Two electrons in a prolate quantum dot

Two electrons in a trap with frequencies 1.8, 1.8 and 1 have the relative Hamiltonian H = p² + ¼[3.24(x² + y²) + z²] + λ/r on ℝ³, in oscillator units, with λ = 9. E₁ ≤ E₂ ≤ … are its triplet levels that are even in z, with angular momentum 3 about that axis.

Bounds, including ρ, are rounded outwards (lower ones down, upper ones up). Gaps come from the printed numbers.

At λ = 0, the levels (i + ½) + 1.8(j + 1), with i even and j = 3, 5, …, begin with 7.7 at (0, 3), 9.7 at (2, 3), 11.3 at (0, 5), 11.7 at (4, 3), 13.3 at (2, 5), 13.7 at (6, 3) and 14.9 at (0, 7). The tangent 9/r ≥ 13.5/2.77 − 4.5r²/2.77³ takes 0.8469 off each squared trap frequency, leaving modes 0.3913 and 1.5470. So E₁ ≥ 11.257 from 4.8736 + 0.5 × 0.3913 + 4 × 1.5470 and E₂ ≥ 12.039 from 4.8736 + 2.5 × 0.3913 + 4 × 1.5470.

Trial functions are rᵏ Y(l, m = 3) exp(−0.325r²), with θ the angle from the z axis and |l| ≤ k ≤ D. H sends rᵏ to [l(l + 1) − k(k + 1)]rᵏ⁻² + λrᵏ⁻¹ + (1.3k + 1.95)rᵏ + (0.3875 − 0.56 cos²θ)rᵏ⁺², and between l = 3, 5 and 7, cos²θ has diagonal 1/9, 41/117, 93/221 and couplings √(16/891) and √(72/1859).

Levels rise with λ, and if Eₙ₊₁ ≥ ρ, a state with mean η < ρ and variance σ² proves Eₙ ≥ η − σ²/(ρ − η). So start from E₇ ≥ 14.9, and raise λ while the Ritz value of E₆ (D = 28) stays under that.
λ | Ritz values just below η | η − σ²/(ρ − η) | from here on
4 | 11.11, 12.92, 13.02, 14.61 | 14.8354 − (1.5×10⁻⁸)/(14.9 − 14.8354) | E₆ ≥ 14.835
4.5 | 9.73, 11.28, 13.07, 13.22 | 14.76905 − (2.97×10⁻¹⁰)/(14.835 − 14.76905) | E₅ ≥ 14.769
8.25 | 11.29, 12.54, 14.19 | 14.6968 − (4.8×10⁻¹¹)/(14.769 − 14.6968) | E₄ ≥ 14.696

At λ = 9, take ρ = 14.696. On the lowest three Ritz vectors, each negative eigenvalue μ of H − ρ against (H − ρ)² gives one of Lehmann's lower bounds ρ + 1/μ, from E₃ down. E₁'s gap is relative to its Coulomb shift 3.88.
D | functions | E₃ | E₂ | E₁ | σ² for E₁ | gap | time
6 | 6 | [12.45, 15.03] | [11.53, 13.39] | ≤ 11.630 | 0.14 | – | 7 ms
8 | 12 | [12.74, 14.88] | [11.58, 12.92] | ≤ 11.591 | 0.033 | – | 10 ms
12 | 30 | [13.53, 14.45] | [12.771, 12.793] | [11.58377, 11.58400] | 0.00047 | 0.0059% | 20 ms
16 | 56 | [14.393, 14.415] | [12.790008, 12.790098] | [11.58394983, 11.58395062] | 2.4×10⁻⁶ | 2.0×10⁻⁵% | 40 ms
24 | 132 | [14.41352505, 14.41352578] | [12.790085178, 12.790085181] | [11.583950459, 11.583950460] | 1.5×10⁻¹¹ | 2.6×10⁻⁸% | 0.099 s
For E₁ alone, ρ = 12.039 would have served too. E₁'s trial state has weights 0.8418, 0.1410, 0.0158, 0.0013 in l = 3, 5, 7, 9, and under 0.0001 in each other l.